Weighted clusters for the spin-1/2 Heisenberg model on a bond-depleted body-centred cubic lattice, J = (0.8, 1)

Spins 1/2 sit on an infinite body-centred cubic lattice with 1/3 of its bonds removed. Its 3D cell has six sites (A1 to A4, B1, B2), and A2(1,0,0) is A2 shifted by (1,0,0) cells. Each cell's 16 bonds form two symmetry classes:
class 1, J₁ = 0.8: A1–A2, A1–A2(1,0,0), A1–A2(0,−1,0), A1–A2(1,−1,0), A3–A4, A3–A4(−1,0,0), A3–A4(0,−1,0), A3–A4(−1,−1,0) (making sheets)
class 2, J₂ = 1: A1–B1, A1–B1(1,1,0), A2–B2, A2–B2(−1,1,0), A3–B1, A3–B1(−1,−1,0), A4–B2(−1,0,1), A4–B2(0,−1,1) (making one-dimensional strands)
H = Σ J Sᵢ·Sⱼ counts each bond once, with ħ = 1. Bound the ground-state energy per site, e.

Bounds are rounded outwards (lower ones down, upper ones up). Unless stated otherwise, gaps and percentages come from the printed numbers.

Let c₁, c₂ be the means of ⟨S·S⟩ over each class. Then e = (16/15)c₁ + (4/3)c₂. Adding angular momenta shows 4c₂ ≥ −3/2 on a four-arm star (B1, A1, A3, A1(−1,−1,0), A3(1,1,0)) and 4c₁ + 2c₂ ≥ −2 on a six-arm star (A1, A2, B1, A2(1,0,0), A2(0,−1,0), A2(1,−1,0), B1(1,1,0)). Multiplying by 0.2 and 4/15 and summing gives e ≥ −0.8334.

Any state bounds e from above. These repeat a unit along the given cell vectors, perhaps with commuting or disjoint gates on top, so that interval arithmetic can evaluate them on the infinite lattice.
optimized unit | repeated by | e ≤
six unentangled spins | (1,0,0) (0,1,0) (0,0,1) | −0.6 + 10⁻⁶
six spins with 16 commuting gates exp(−iθSᶻSᶻ), one a bond, in local axes | (1,0,0) (0,1,0) (0,0,1) | −0.7244
two 12-site clusters | (2,0,0) (1,−2,0) (0,0,1) | −0.6794
one 10-site and one 8-site cluster joined by three 4-site and two 3-site gates | (1,0,0) (0,3,0) (0,1,1) | −0.7110

For Anderson's cluster bound, spread one cell's total couplings, 6.4 for c₁ and 8 for c₂, over the matching terms in a cluster, to make an operator W. Averaged over its symmetry copies, ⟨W⟩ = 6e in the ground state, so e ≥ λ/6 for its lowest eigenvalue λ. The weights can be tuned, and other terms added with weights that cancel over equivalent places, since neither changes that average. These are six of 50 clusters tried with tuned weights, each the best trade-off of bound and simplicity in its size range, except V, picked as a weaker contrast:
I, A1 with four of its six neighbours: A1, A2, A2(1,−1,0), B1, B1(1,1,0)
II, A1 with its six neighbours and one further site: A1, B1, B1(1,1,0), A3(1,1,0), A2, A2(1,−1,0), A2(1,0,0), A2(0,−1,0)
III, a square with six of its 14 neighbours and one further site: A1, A2, B2, A2(1,−1,0), B1, B1(1,1,0), A3(1,1,0), A2(1,0,0), A2(0,−1,0), A4(1,0,−1), A4(0,1,−1)
IV, A1 with its six neighbours and six further sites: A1, A2, A2(1,−1,0), B2, B1, B1(1,1,0), A3(1,1,0), A2(1,0,0), A2(0,−1,0), A1(1,1,0), A1(−1,−1,0), A3, A3(2,2,0)
V, B1 with its four neighbours and eight further sites: B1, A1, A3, A1(−1,−1,0), A3(1,1,0), A4, A2(0,−1,0), B1(1,1,0), B1(−1,−1,0), A2(1,0,0), A4(1,1,0), A4(−1,−1,0), A2(−1,−2,0)
VI, a square with ten of its 14 neighbours and one further site: A1, A2, B2, A2(1,−1,0), B1, B1(1,1,0), A3(1,1,0), A2(1,0,0), A2(0,−1,0), A4(1,0,−1), A4(0,1,−1), A1(1,0,0), A1(−1,0,0), A1(0,1,0), A1(0,−1,0)

The table has certified lower bounds on e, with the number of free weights in brackets. The gap is from a row's best bound to the best trial state's energy, relative to that energy's magnitude, 0.7244.
cluster | sites | bonds by class | equal weights | tuned weights | added pair terms | added four-site terms | gap | seconds
I | 5 | 2+2 | −0.9047 | none free | none free | none free | 25% | <0.1
II | 8 | 4+4 | −0.8827 | −0.8407 (2) | none free | none free | 16% | 0.2
III | 11 | 4+8 | −0.8651 | −0.8191 (4) | −0.8016 (8) | −0.8015 (14) | 11% | 0.5
IV | 13 | 6+10 | −0.9382 | −0.8122 (6) | −0.8076 (14) | not run | 11% | 0.9
V | 13 | 8+8 | −0.8630 | −0.8546 (2) | −0.8464 (6) | −0.8457 (54) | 17% | 3
VI | 15 | 12+8 | −0.9185 | −0.8187 (6) | −0.7979 (18) | not run | 10% | 12
On VI, tuned weights close 51% of the gap from −0.9185 and added pair terms 11%. The 11 sites of III beat the 13 of V by 0.0442.

Number the sites of IV from 1 to 13. Each row's terms share its weight evenly.
for | terms | equal weight | mean in a ground state of that W | tuned weight
c₁ | 1–2, 1–3 | 32/15 | −0.382 | 3.3
c₁ | 1–8, 1–9 | 32/15 | −0.252 | 3.1
c₁ | 8–10, 9–11 | 32/15 | −0.628 | 0
c₂ | 1–5, 1–6 | 1.6 | −0.224 | 5
c₂ | 2–4, 3–4 | 1.6 | −0.492 | 0.2
c₂ | 5–7, 6–7 | 1.6 | −0.379 | 1
c₂ | 5–11, 6–10 | 1.6 | −0.262 | 0.9
c₂ | 5–12, 6–13 | 1.6 | −0.481 | 0.9
Equal weights let c₁ be −0.628 on 8–10 but −0.252 on the equivalent 1–8. Tuning gives these two terms the weights 0 and 1.6, and both means become −0.312 in a mixture of the tuned W's lowest states. For total Sᶻ = 1/2, 3/2, 5/2, 7/2, 9/2, W's lowest levels are −4.8735, −4.7844, −4.6276, −4.3809, −3.9764, and no other sector goes below the least of them. With these rounded weights, interval Cholesky factorization proves W ≥ −4.8736, so e ≥ −0.8123. The table's −0.8122 comes from a separate certificate, with the weights tuned to seven decimals.

That optimum still tells apart operators that the lattice makes equivalent. Added terms equalize the sets (a), (b) and (c) in turn, each the best of up to four tried, using four of the eight further free weights.
set | added terms | mean just before its turn | weight
(a) | S·S on 1–10, 1–11 | 0.233 | −1.02
(a) | S·S on 2–3 | 0.250 | 0.9
(a) | S·S on 7–12, 7–13 | 0.242 | 0.12
(b) | S·S on 1–4 | 0.215 | −0.75
(b) | S·S on 5–9, 6–8 | 0.239 | 0.75
(c) | S·S on 1–12, 1–13 | 0.226 | −0.54
(c) | S·S on 7–10, 7–11 | 0.244 | 0.54
The eight earlier weights are now 3.25, 3.16, −0.01, 5.18, 0.16, 0.91, 0.86, 0.89. With this rounding, W ≥ −4.8486, so e ≥ −0.8081, a gain of 0.0042. With unrounded weights, the three steps bring 46.4%, 27.1% and 26.5% of the gain. The table's −0.8076 comes from a separate certificate, with all 14 free weights tuned to seven decimals.

The best lower bound is the table's entry for VI with added pair terms, whose certificate isn't printed. So −0.7979 ≤ e ≤ −0.7244, which is 0.1244 to 0.1979 below the unentangled state's −0.6. Quantum Monte Carlo on 1536 sites at temperature 1/40 gives an uncertified −0.7394 ± 0.0001, 80% of the way from the lower bound to the upper.
uncertified mean | optimum of cluster VI | best trial state | difference × coefficient in e
c₁ | −0.3011 | −0.2786 | 0.0240
c₂ | −0.3575 | −0.3205 | 0.0493
The last column adds up to 0.0733, which differs from cluster VI's gap of 0.0735 owing to rounding.

Retuning cluster IV, without added terms, at other values of J₁ gives these bounds, beside its uncertified means:
J₁ | e ≥ | c₁ | c₂
0.2 | −0.5689 | −0.29 | −0.37
0.4 | −0.6484 | −0.30 | −0.37
0.6 | −0.7296 | −0.31 | −0.36
1 | −0.8962 | −0.32 | −0.35
1.2 | −0.9814 | −0.32 | −0.35
1.6 | −1.1551 | −0.33 | −0.34
Used as a trial state at another J₁, the original ground state has energy e + ((4/3)c₁)(J₁ − 0.8), which can't be below that row's bound. Since e ≤ −0.7244, J₁ = 1.6 gives c₁ ≥ (−1.1551 + 0.7244)/(16/15) ≥ −0.404 and J₁ = 0.2 gives c₁ ≤ (−0.5689 + 0.7244)/(−0.8) ≤ −0.194.